Lowest energy at 8 flux quanta per cell in a hexagonal lattice with plane group p3

A spinless charge in the infinite plane has H = (−i∇ − A)² + V, with

V = −0.2 C₁ + 0.2 C₂ + 0.3 C₃
C₁ = cos(2x − y) + cos(x − 2y) + cos(x + y)
C₂ = sin(2x − y) − sin(x − 2y) − sin(x + y)
C₃ = sin 2x − sin 2y − sin(2x − 2y)

The coordinates are the phases bᵢ·r of the cell's reciprocal basis, so ∇² = ∂x² + ∂x∂y + ∂y², with energies in units of ħ²b₁²/2m. Reciprocal vectors G = (h, j) have integer entries, and |G|² = h² + hj + j². Lengths are in units of 1/b₁. The field B = curl A is uniform, and B times the cell's area is 2π × 8. Bound the bottom E₀ of the spectrum.

Bounds are rounded outwards (lower ones down, upper ones up) unless marked ≈, and the factors exp(−X/2) and √(1 − exp(−X)) below are rounded up. Percentages come from the printed numbers.

The cell's area is 4π²/√0.75, so B ≈ 1.102658, and without V the Landau levels are (2n + 1)B. Term by term V ≥ −(0.2×3 + 0.2×3 + 0.3×3) = −2.1, and subdividing the cell proves V ≥ v = −1.38. Hence E₀ ≥ B + v ≥ −0.278. By the diamagnetic inequality, E₀ is also at least its value with no field, which plane waves put above −0.074. To mix the two, let K = (−i∇ − A)² ≥ B and write H = 0.7K + (0.3K + V). The bracket is at least the bottom of −0.3∇² + V, which plane waves put above −0.333. So E₀ ≥ 0.7B − 0.333 ≥ 0.438, better than either.

Let P project on the lowest Landau level. It turns a wave exp(iG·r) into exp(−X/2) times a unitary, with X = |G|²/2B. These are the waves of V and V²:

wave | G² | sum of coefficients' sizes ≤ | X | exp(−X/2) ≤
C₁ | 3 | 3 | 1.36 | 0.507
C₂ | 3 | 3 | 1.36 | 0.507
C₃ | 4 | 3 | 1.814 | 0.404
C₄ = sin x − sin y − sin(x − y) | 1 | 3 | 0.453 | 0.798
C₅ = cos 2x + cos 2y + cos(2x − 2y) | 4 | 3 | 1.814 | 0.404
C₆ = cos(3x − y) + cos(2x − 3y) + cos(x + 2y) | 7 | 3 | 3.17 | 0.205
C₇ = sin(3x − y) − sin(2x − 3y) − sin(x + 2y) | 7 | 3 | 3.17 | 0.205
C₈ = cos(3x − 2y) + cos(2x + y) + cos(x − 3y) | 7 | 3 | 3.17 | 0.205
C₉ = sin(3x − 2y) − sin(2x + y) − sin(x − 3y) | 7 | 3 | 3.17 | 0.205
C₁₀ = cos 3x + cos 3y + cos(3x − 3y) | 9 | 3 | 4.081 | 0.130
C₁₁ = cos(4x − 2y) + cos(2x − 4y) + cos(2x + 2y) | 12 | 3 | 5.44 | 0.066
C₁₂ = sin(4x − 2y) − sin(2x − 4y) − sin(2x + 2y) | 12 | 3 | 5.44 | 0.066
C₁₃ = cos(4x − y) + cos(3x − 4y) + cos(x + 3y) | 13 | 3 | 5.89 | 0.053
C₁₄ = sin(4x − y) − sin(3x − 4y) − sin(x + 3y) | 13 | 3 | 5.89 | 0.053
C₁₅ = cos(4x − 3y) + cos(3x + y) + cos(x − 4y) | 13 | 3 | 5.89 | 0.053
C₁₆ = sin(4x − 3y) − sin(3x + y) − sin(x − 4y) | 13 | 3 | 5.89 | 0.053
C₁₇ = cos 4x + cos 4y + cos(4x − 4y) | 16 | 3 | 7.26 | 0.027

So ‖PVP‖ ≤ 0.6×0.507 + 0.6×0.507 + 0.9×0.404 = 0.972. Each wave leaks out of the level with amplitude √(1 − exp(−X)), so the squared coupling to higher levels is at most (0.6×0.863 + 0.6×0.863 + 0.9×0.915)² ≤ 3.46. It's also at most ‖PV²P‖, and
V² = 0.255 + 0.08 C₂ + 0.12 C₄ − 0.09 C₅ − 0.06 C₆ + 0.06 C₇ + 0.06 C₈ − 0.06 C₉ + 0.08 C₁₀ + 0.09 C₁₁ − 0.04 C₁₂ − 0.06 C₁₃ − 0.06 C₁₄ + 0.06 C₁₅ + 0.06 C₁₆ − 0.045 C₁₇
makes that at most 0.255 + 0.24×0.507 + 0.36×0.798 + 0.27×0.404 + 0.18×0.205 + 0.18×0.205 + 0.18×0.205 + 0.18×0.205 + 0.24×0.13 + 0.27×0.066 + 0.12×0.066 + 0.18×0.053 + 0.18×0.053 + 0.18×0.053 + 0.18×0.053 + 0.135×0.027 ≤ 1.02. The two blocks of H are at least B − 0.972 ≥ 0.1306 and 3B + v ≥ 1.9279. The 2×2 matrix with that diagonal and squared coupling 1.02 gives E₀ ≥ −0.323, which is no improvement. From above, the level's Gaussian state damps each wave by exp(−X). Centred at (2/3, 4/3)π, where C₁ ≈ 3.00, C₂ ≈ 0 and C₃ ≈ −2.60, it gives E₀ ≤ 0.822.

The unitaries for (1, 0) and (0, 1) commute up to exp(±2πi × 1/8), so they reduce to 8×8 clock and shift matrices, times phases exp(iθ₁) and exp(iθ₂). Now let P keep N levels. At each θ, Ritz's method gives an upper bound. Any E < (2N + 1)B + v is a lower one if no eigenvalue falls below it on subtracting [PV²P − (PVP)²]/[(2N + 1)B + v − E] (Schur). The best state's energy is stationary in θ, so a grid of half-spacing δ misses it by at most ½Σ|V(G)|(|h| + |j|)²δ² ≈ 6.71δ², an allowance that the lower bounds include.

N | (2N + 1)B + v | E₀ ≥ | E₀ ≤ | width/(B − E₀) | allowance for θ | time
1 | 1.93 | 0.526 | 0.778 | 60% | 0.0032 | 0.2 s
2 | 4.13 | 0.661 | 0.724 | 15% | 0.00035 | 2.8 s
4 | 8.54 | 0.6842 | 0.6887 | 1.1% | 0.00035 | 3.8 s
8 | 17.37 | 0.68511 | 0.68550 | 0.093% | 0.00035 | 13 s

So 0.68511 ≤ E₀ ≤ 0.68550, and the lattice lowers the energy by between 0.41715 and 0.41755. The lowest level's upper bound alone finds 78% of the proved 0.41715. At other fields:

flux quanta | B | E₀ | B − E₀
0 | 0 | [−0.074, −0.073] | [0.073, 0.074]
4 | 0.5513 | [0.304, 0.307] | [0.244, 0.248]
8 | 1.102658 | [0.68511, 0.68550] | [0.41715, 0.41755]
16 | 2.2053 | [1.524, 1.526] | [0.679, 0.682]